Bazley's bounds for two particles in a two-dimensional trap, with softened dipolar repulsion

Two particles in ℝ² have H = ½(p₁² + p₂² + r₁² + r₂²) + V in oscillator units, with V = 80/(8 + r³) at distance r. E is the second level with relative angular momentum 2 (as for bosons) and an unexcited centre of mass.

Bounds are rounded outwards (lower ones down, upper ones up). Gaps come from the printed numbers.

Write the state as f(r) times the free r² exp(−r²/4). On f, H = 4 + K + V, and means ⟨…⟩ have the weight r⁵ exp(−r²/2). Here Krᵏ = k rᵏ − k(k + 4) rᵏ⁻², so Kr² = −12 + 2r² and Kr⁴ = −32r² + 4r⁴. ⟨Krᵏ⟩ = 0 and ⟨r⟩ = μ = (15/8)√(π/2) ≈ 2.349964 give ⟨r²⟩ = 6, ⟨r³⟩ = 7μ, ⟨r⁴⟩ = 48, ⟨r⁵⟩ = 63μ, ⟨r⁶⟩ = 480, ⟨r⁷⟩ = 693μ, ⟨r⁸⟩ = 5760, ⟨r⁹⟩ = 9009μ and ⟨r¹¹⟩ = 135135μ.

K has eigenfunctions f₀ = 1, f₁ = 1 − (1/6)r² and f₂ = 1 − (1/3)r² + (1/48)r⁴, at 0, 2 and 4, and ⟨f₁²⟩ = ⟨1 − (1/3)r² + (1/36)r⁴⟩ = 1 − 2 + 4/3 = 1/3 and ⟨f₂²⟩ = ⟨1 − (2/3)r² + (11/72)r⁴ − (1/72)r⁶ + (1/2304)r⁸⟩ = 1 − 4 + 22/3 − 20/3 + 5/2 = 1/6. If P projects on the first n, Schwarz's inequality gives Bazley's V ≥ P(PV⁻¹P)⁻¹P. K plus this smaller operator is an n × n matrix with all other levels untouched, so its levels are lower bounds. V⁻¹ = (8 + r³)/80 needs
⟨f₀|8 + r³|f₀⟩ = ⟨8 + r³⟩ = 8 + 7μ
⟨f₀|8 + r³|f₁⟩ = ⟨8 − (4/3)r² + r³ − (1/6)r⁵⟩ = 8 − 8 + 7μ − (21/2)μ = −(7/2)μ
⟨f₁|8 + r³|f₁⟩ = ⟨8 − (8/3)r² + r³ + (2/9)r⁴ − (1/3)r⁵ + (1/36)r⁷⟩ = 8/3 + (21/4)μ
⟨f₀|8 + r³|f₂⟩ = ⟨8 − (8/3)r² + r³ + (1/6)r⁴ − (1/3)r⁵ + (1/48)r⁷⟩ = (7/16)μ
⟨f₁|8 + r³|f₂⟩ = ⟨8 − 4r² + r³ + (11/18)r⁴ − (1/2)r⁵ − (1/36)r⁶ + (11/144)r⁷ − (1/288)r⁹⟩ = −(91/32)μ
⟨f₂|8 + r³|f₂⟩ = ⟨8 − (16/3)r² + r³ + (11/9)r⁴ − (2/3)r⁵ − (1/9)r⁶ + (11/72)r⁷ + (1/288)r⁸ − (1/72)r⁹ + (1/2304)r¹¹⟩ = 4/3 + (1127/256)μ.
Normalized, V⁻¹ ≈ [[0.3056, −0.1781, 0.03148], [−0.1781, 0.5626, −0.3544], [0.03148, −0.3544, 0.8759]], which is inverted before rounding.
For n = 2, inverting and adding K gives [[4.012, 1.270], [1.270, 4.179]], with second eigenvalue 4.0955 + √(0.0835² + 1.270²) ≈ 5.368. Merging all its eigenvalues, 2.823 and 5.368, with the untouched 4, 6, … leaves E − 4 ≥ 4.000.
For n = 3, inverting and adding K gives [[4.1791, 1.6481, 0.5166], [1.6481, 5.0351, 1.1688], [0.5166, 1.1688, 5.5960]], with second eigenvalue 4.695 < 6, so E − 4 ≥ 4.695.

Rayleigh–Ritz in the same functions gives upper bounds. Here are the bounds on E − 4, with gaps relative to V's shift of this level, about 2.78.
n | lower | upper | gap
2 | 4.000 | 6.693 | 97%
3 | 4.695 | 4.899 | 7.3%
4 | 4.769 | 4.783 | 0.50%
8 | 4.7783758 | 4.7783805 | 0.00017%
16 | 4.778379195 | 4.778379274 | 2.8×10⁻⁶%
32 | 4.77837926961 | 4.77837926982 | 7.6×10⁻⁹%
Altogether 8.77837926961 ≤ E ≤ 8.77837926982.